Raising a lower bound one Pauli string at a time: 10 electrons in 8 orbitals of the molecule C#CC(=S)S

The molecule C₃H₂S₂ (SMILES C#CC(=S)S, with its heavy atoms numbered from the left). It lies in the xy plane. Bond lengths in Å: C1–C2 1.20; C3–S4 1.64; C3–S5 1.76. We keep 10 electrons in 8 localized RHF/6-31G orbitals, and freeze the other 42. Filled in the mean field: 1 = σ(C3–S5), 2 = πz(C1–C2), 3 = pz(S5), 4 = πz(C3–S4), 5 = p(S4). Empty: 6 = πz*(C3–S4), 7 = πz*(C1–C2), 8 = σ*(C3–S5).

We keep only the states in which each of the orbital pairs (1, 8), (2, 7) and (4, 6) holds one up and one down electron. Orbitals 3 and 5 stay full. Each electron is then a qubit, which is 0 in the first orbital of its pair and 1 in the second. Qubits 1, 2 and 3 are the pairs' up electrons, and 4, 5 and 6 their down electrons. Leaving out states can only raise the energy, so a lower bound for these qubits is not one for the whole active space. In Pauli strings, with rounded coefficients in millihartree and without its constant or any very small terms, H is defined as the average of this sum and its image under the exchange of qubits 1 ↔ 4, 2 ↔ 5 and 3 ↔ 6:
41 X1 − 747 Z1 + 12 X2 − 415 Z2 + 71 X3 − 309 Z3 − 26 X1X2 + 4 X1Z2 − 3 Z1X2 + 59 X1X3 − 23 X1Z3 − 2 Y1Y3 + 5 Z1X3 − 3 Z1Z3 + 131 X1X4 + 8 X1Z4 + 14 Z1Z4 − 26 X1X5 + 5 X1Z5 − 3 Z1X5 + 84 X1X6 − 36 X1Z6 + 8 Z1X6 − 39 X2X3 + 8 X2Z3 + 7 Y2Y3 − 8 Z2X3 + 4 Z2Z3 + 131 X2X5 − 33 X2Z5 + 8 Z2Z5 − 26 X2X6 + 20 X2Z6 + 8 Z2X6 − 4 Z2Z6 + 105 X3X6 − 86 X3Z6 + 22 Z3Z6

E₀ is the lowest eigenvalue of this H. Its energy is linear in the moments, the expectation values of Pauli strings. As H is real, we can take the state to be real, so that strings with an odd number of Y's have moment zero. We also average the state over the exchange, so that a string and its image have the same moment. Minimizing ⟨H⟩ over all values of the moments that meet a chosen set of necessary conditions is a semidefinite program, and gives a lower bound (the moment or sum-of-squares hierarchy, or bootstrap).

The conditions that we impose are:
- Box bounds: every moment is within ±1.
- The square O†O has ⟨O†O⟩ ≥ 0 for every real combination O of the operators in a chosen basis, so that their moment matrix ⟨A†B⟩ is positive semidefinite. The basis can hold 1 and any string on one or two qubits, times i if it has an odd number of Y's. Products follow from X² = Y² = Z² = 1, XY = iZ, YZ = iX and ZX = iY. A moment enters the program when it first appears in H or in a condition, so a larger basis can bring new unknowns. So we test a candidate on the known part of its matrix, leaving out the operators whose products with it are new moments.

This H is small enough to diagonalize, so we do that first. To make a trial state, we take the main kets of the exact lowest state, and optimize and round their amplitudes. This trial state, which we don't normalize, gives an upper bound. Its kets give the qubits in order, with Z = 1 on 0 and Z = −1 on 1.
ψ = 500|000000⟩ − 85|001001⟩ − 77|010010⟩ − 42|100100⟩ + 21|001000⟩ + 21|000001⟩ − 17|001100⟩ − 17|100001⟩ + 14|011011⟩ + 13|011000⟩ + 13|000011⟩ + 8|101101⟩ + 7|110110⟩ − 6|101000⟩ − 6|000101⟩ + 5|010000⟩ + 5|000010⟩ + 3|110000⟩ + 3|010100⟩ + 3|100010⟩ − 3|011010⟩ + 3|000110⟩ + 3|011110⟩ + 3|101001⟩ − 3|011001⟩ + 3|001101⟩ − 3|010011⟩ + 3|110011⟩ − 3|001011⟩ − 2|101100⟩ − 2|100101⟩ − |111111⟩
Its energy is U ≈ −1484.175, and its correlation energy, counted from its first ket, is 54. By the gap we mean U minus the lower bound, and by a gain or loss a rise or fall of the lower bound. We also use E₀ to judge our progress and decide when to stop.

We start with these operators in the basis:
Basis: 1, X1, iY1, Z1, X2, iY2, Z2, X3, iY3, Z3, X4, iY4, Z4, X5, iY5, Z5, X6, iY6, Z6
The bound is then −1492.71.

At each step we look for single operators or small groups that would rule out the current minimizer, and shortlist them, mainly by cheap estimates that use ψ. We try each candidate by solving again, and keep the one that raises the bound most per operator. Those that we show or work through are picked afterwards: the winner, and a sample that favours large gains and violations. Choices are made before rounding, and ties or very near ties are broken arbitrarily. Gains, losses and computed bounds follow from the rounded gaps, so a very small gain or loss shows as zero. Moments, matrix entries, weights and other diagnostics are each rounded from unrounded values, so they can disagree in the last digits, or show as zero when small. Numbers are computed in floating point unless they are called proved. Proved bounds are rounded outwards, and the windows between them come from the printed numbers, as do percentages. By the minimizer we mean the optimal moments, taken near their analytic centre if they aren't unique.

The dual solution is a certificate: it writes ⟨H⟩ as the bound plus nonnegative terms, such as weighted squares. A term's slack is its value in ψ, so the slacks add up to the gap and show where the bound, or ψ, falls short. In a tight certificate, an operator's square can therefore have a large weight only if the operator nearly annihilates ψ. A certificate's split into squares isn't unique, so squares that we quote in different places can come from different splits.

Step 1. The gap is 8.53. We try 29 candidates, and show 10.
Terms with most slack, taking at most one from each block: the square of X3 + X6 + 0.65 iY3 + 0.87 + … with weight 45 has 4.6.
(a) The minimizer has ⟨Z3Z6⟩ = 0.65 (0.99 in ψ), ⟨Z3⟩ = 0.91, ⟨X3X6⟩ = −0.41 and ⟨Y3Y6⟩ = 0.41. For O = Z3 + Z6 + 0.7 iX3Y6 − 1.6,
⟨O†O⟩ = 5.05 + 2⟨Z3Z6⟩ − 1.4⟨Y3Y6⟩ − 6.4⟨Z3⟩ + 1.4⟨X3X6⟩ = 5.05 + 1.30 − 0.57 − 5.82 − 0.57 = −0.61, against 0.11 in ψ.
Adding iX3Y6 would bring in 4 new moments. It gains 5.44.
(b) The minimizer has ⟨Z2Z6⟩ = 1.00 (0.89 in ψ). For O = Z6 − 0.9 Z2 + 0.4 iY3X6,
⟨O†O⟩ = 1.97 − 1.8⟨Z2Z6⟩ − 0.8⟨Y3Y6⟩ = 1.970 − 1.800 − 0.328 = −0.158, against 0.10 in ψ.
Adding iY3X6 would bring in 4 new moments. It gains 5.44.
Gains from other candidates: X1Z4 → 1.11; iY1Z4 → 1.17; iZ1Y4 → 1.17; iY2Z5 → 2.25; X3X6 → 5.21; X3Z6 → 4.96; Z3X6 → 4.96; Z5Z6 → 0.79.
We keep iX3Y6.

Step 2. The gap is 3.09. We try 30 candidates, and show 6.
Terms with most slack: the square of X5 + X2 + 0.72 iY2 + 1.03 + … with weight 14 has 1.6.
The minimizer has ⟨Z2Z5⟩ = 0.78 (1.00 in ψ), ⟨Z2⟩ = 0.944, ⟨X2X5⟩ = −0.32 and ⟨Y2Y5⟩ = 0.32. For O = X2 + 0.6 iY2 − 0.6 X2Z5 − 0.3 iY5,
⟨O†O⟩ = 1.81 − 2.4⟨Z2⟩ + 0.72⟨Z2Z5⟩ − 0.36⟨Y2Y5⟩ + 0.36⟨X2X5⟩ = 1.810 − 2.266 + 0.562 − 0.115 − 0.115 = −0.124, against 0.026 in ψ.
Adding X2Z5 would bring in 8 new moments. It gains 1.71.
Gains from other candidates: Z1X4 and iZ1Y4 → 0.97; iX2Y5 → 1.66; iY2X5 → 1.66; Z2X5 and iZ2Y5 → 1.75; iZ2Y5 → 1.71.
We keep X2Z5.

In tables, O combines the new operators, and perhaps some already in the basis, so that its square has a negative average at the minimizer.

Step 3. The gap is 1.376. We try 29 candidates, and show 8.
Terms with most slack: the square of Z4 + Z1 + 0.16 X1 − 1.99 + … with weight 7.1 has 0.88.
The minimizer has ⟨Z1Z4⟩ = 0.922 (0.99 in ψ), ⟨Z1⟩ = 0.980 and ⟨Y1Y4⟩ = 0.18. For O = Z1 + Z4 + 0.4 Y1Y4 − 2,
⟨O†O⟩ = 6.16 + 2⟨Z1Z4⟩ − 8⟨Z1⟩ − 1.6⟨Y1Y4⟩ = 6.160 + 1.844 − 7.840 − 0.288 = −0.124, against 0.014 in ψ.
Adding Y1Y4 would bring in 5 new moments. It gains 0.863.
Other candidates:
add | O | ⟨O†O⟩ | in ψ | gain
iX1Y4 | Z1 + Z4 + 0.4 iX1Y4 − 1.9 | −0.13 | 0.020 | 0.876
X1Z4, iY1Z4 | X1 + iY1 − X1Z4 − iY1Z4 + 0.3 X4 | −0.28 | 0.003 | 1.003
iY1Z4 | iY1 + 0.5 X1 − 0.5 iY1Z4 + 0.2 X4 | −0.032 | 0.0041 | 0.994
Z1X4 | X4 + 0.5 iY4 − 0.5 Z1X4 − 0.2 iY1 | −0.032 | 0.0041 | 0.951
Z1X4, iZ1Y4 | X4 + iY4 − Z1X4 − iZ1Y4 + 0.3 X1 | −0.28 | 0.003 | 1.003
Z1Z4 | Z1 + Z4 − Z1Z4 − 1 | −0.15 | 0.11 | 0.526
iZ1Y6 | iY6 + 0.7 X6 − 0.33 iZ1Y6 + 0.24 X3 − 0.08 iY1 − 0.07 Z6 | −0.0028 | 0.0054 | 0.126
We keep iY1Z4. The new certificate has iY1Z4 in the square of X4 + 0.96 iY4 − 0.15 iY1Z4 + 0.14 X1 + …, with weight 347.

Step 4. The gap is 0.382. We try 30 candidates, and show 10.
Terms with most slack: the square of X4 + 0.93 X3 + 0.89 iY4 + 0.78 iY3 + … with weight 102 has 0.16.
The off-diagonal moments that lower the minimizer's energy most, relative to ψ, are ⟨X1⟩ = −0.013 (−0.005 in ψ; coefficient 41 in ⟨H⟩, counting every term with this moment), ⟨X3Z6⟩ = 0.0995 (0.0960 in ψ; coefficient −86 in ⟨H⟩), ⟨X1X4⟩ = −0.1667 (−0.1653 in ψ; coefficient 131 in ⟨H⟩) and ⟨X2X3⟩ = 0.055 (0.050 in ψ; coefficient −39 in ⟨H⟩).
The minimizer has ⟨Z1Z5⟩ = 0.981 (0.94 in ψ) and ⟨Y2Y5⟩ = 0.30. For O = Z1 − Z5 − 0.3 iY2X5,
⟨O†O⟩ = 2.09 − 2⟨Z1Z5⟩ − 0.6⟨Y2Y5⟩ = 2.090 − 1.962 − 0.180 = −0.052, against 0.037 in ψ.
Adding iY2X5 would bring in 6 new moments. It gains 0.009.
Other candidates:
add | O | ⟨O†O⟩ | in ψ | gain
Z1X2 | Z1X2 − X2Z5 − 0.3 iY5 | −0.052 | 0.038 | 0.003
X1Z4 | iY1 + X1Z4 + 0.9 X1 + 0.9 iY1Z4 − 0.14 iY6 | −0.0020 | 0.0024 | 0.009
iZ1Y4 | X4 − 0.6 iY1Z4 + 0.57 iZ1Y4 − 0.52 X1 + 0.43 iY4 + 0.06 X3 | −0.00077 | 0.0013 | 0.007
iY1Z6 | iY1 + 0.9 X1 + 0.15 X4 − 0.13 iY1Z6 + 0.08 X6 + 0.04 X3 | −0.0013 | 0.0026 | 0.046
iZ1Y6 | iY6 + 0.7 X6 − 0.35 iZ1Y6 + 0.23 X3 + 0.07 X1 − 0.07 Z6 | −0.0019 | 0.0061 | 0.050
iX2Y5 | Z2 − Z4 + 0.3 iX2Y5 | −0.052 | 0.037 | 0.010
iY3Z4 | iY3 + 0.7 X3 − 0.35 iY3Z4 + 0.23 X6 − 0.07 Z3 + 0.07 X4 | −0.0019 | 0.0061 | 0.050
Z3X4 | X4 + 0.9 iY4 − 0.15 iY1 − 0.11 Z3X4 − 0.07 iY3 | −0.00092 | 0.0022 | 0.029
iZ3Y4 | iY4 + 0.9 X4 − 0.15 iY1Z4 − 0.12 iZ3Y4 − 0.07 iY3 | −0.0013 | 0.0021 | 0.068
We keep iZ3Y4.

Step 5. The gap is 0.314. We try 30 candidates, and show 7.
add | O | ⟨O†O⟩ | in ψ | gain
iX2Y3 | Z2 − 0.94 Z5 − 0.92 Z1 + 0.86 Z4 − 0.06 iX2Y3 + 0.03 X2 | −0.0012 | 0.012 | 0.041
iY2X3 | Z2 − 0.96 Z5 − 0.95 Z1 + 0.91 Z4 − 0.05 iY2X3 − 0.03 X5 | −0.00075 | 0.013 | 0.039
iX2Y5 | Z1 − Z2 − 0.3 iX2Y5 | −0.059 | 0.037 | 0.012
iY2X5 | Z4 − Z5 − 0.3 iY2X5 | −0.059 | 0.037 | 0.010
iY2Z5 | iY2Z5 − 0.9 iY2 + 0.9 X2Z5 − 0.86 X2 − 0.56 X5 | −0.0038 | 0.0014 | 0.037
iY3Z4 | iY1Z4 + 0.83 X1 − 0.42 iY3Z4 + 0.4 iY3 − 0.17 iY1 + 0.05 X6 | −0.00079 | 0.0012 | 0.008
iZ3Y6 | iZ3Y6 − 0.95 iY6 − 0.3 X3 + 0.3 iY4 − 0.3 iZ3Y4 + 0.07 iX3Y6 | −0.0025 | 0.0069 | 0.028
We keep iX2Y3.

Step 6. The gap is 0.273. We try 29 candidates, and show 6.
Terms with most slack: the square of X4 + 0.93 iY4 + 0.46 X3 + 0.34 iY3 + … with weight 226 has 0.11.
add | O | ⟨O†O⟩ | in ψ | gain
Z1X5, Z2X5, Z4X5 | Z2X5 − 0.5 Z1X5 − 0.5 Z4X5 − 0.3 X2Z5 | −0.050 | 0.034 | 0.026
iX2Y5 | Z1 − Z2 − 0.3 iX2Y5 | −0.050 | 0.037 | 0.019
iY2X5 | Z4 − Z5 − 0.3 iY2X5 | −0.050 | 0.037 | 0.026
iY2Z5 | iY2Z5 − 0.9 X2 − 0.9 iY2 + 0.9 X2Z5 − 0.57 X5 | −0.0042 | 0.00085 | 0.034
iY3X5, Y3Y5 | iY3X5 − 0.9 iY6 − 0.9 Y3Y5 − 0.8 X6 + 0.3 iY3 + 0.3 iX2Y3 | −0.034 | 0.016 | 0.016
Y3Y6 | X5 + 0.9 iY5 − 0.9 Y3Y6 + 0.8 iX3Y6 + 0.3 X2 + 0.3 | −0.039 | 0.011 | 0.017
We keep iY2Z5. To see why iY2Z5 and X2Z5 go together, note that iY2Z5|000000⟩ = −X2Z5|000000⟩. So this ket of ψ is annihilated by iY2Z5 + X2Z5. Its square averages to 0.10 in ψ, against 1.0 for iY2Z5 alone. The new certificate has iY2Z5 in the square of X2Z5 + 0.98 iY2Z5 + 0.29 iY5 − 0.12 Z2 + …, with weight 57, and its cross terms with iY2Z5 supply −13 of the coefficient −33 of ⟨X2Z5⟩ in ⟨H⟩.

With 6 operators added, the bound is −1484.414 and the gap is 0.239. We stop here, because little is left to gain in this way.

Putting every allowed operator into the basis would leave a gap of 0.143.

The sum-of-squares certificate for the conditions that we chose, rounded to rational numbers and verified in exact arithmetic, proves E₀ ≥ −1484.415. These are some of its main squares:
weight | operator | slack
364 | X4 + 0.96 iY4 + 0.18 X1 + 0.15 iY1 + … | 0.087
151 | iY5 + 0.93 X5 + 0.41 X2Z5 + 0.11 iY2Z5 + … | 0.034
118 | X3 + 0.93 iY3 + 0.38 X6 + 0.43 + … | 0.072
53 | iY2Z5 + 0.93 X2Z5 − 0.32 X5 − 0.11 Z2 + … | 0.012
12 | X1 + 0.84 iY1 + 0.21 X6 + 0.16 iY1Z4 + … | 0.009
5.1 | iY6 + 0.93 X6 + 0.53 iY2 + 0.3 X2 + … | 0.011
Note that X4|000000⟩ = −iY4|000000⟩. So this ket of ψ is annihilated by X4 + iY4. Its square averages to 0.034 in ψ, against 1.0 for X4 alone.
Note that iY5|000000⟩ = −X5|000000⟩. So this ket of ψ is annihilated by iY5 + X5. Its square averages to 0.10 in ψ, against 1.0 for iY5 alone.
Note that X3|000000⟩ = −iY3|000000⟩. So this ket of ψ is annihilated by X3 + iY3. Its square averages to 0.13 in ψ, against 1.0 for X3 alone.

With the trial state, we have proved −1484.415 ≤ E₀ ≤ −1484.174, a window of 0.241, or 0.45% of ψ's correlation energy. Our earlier diagonalization gave E₀ ≈ −1484.318, so the lower bound is off by 0.097 and the upper by 0.144.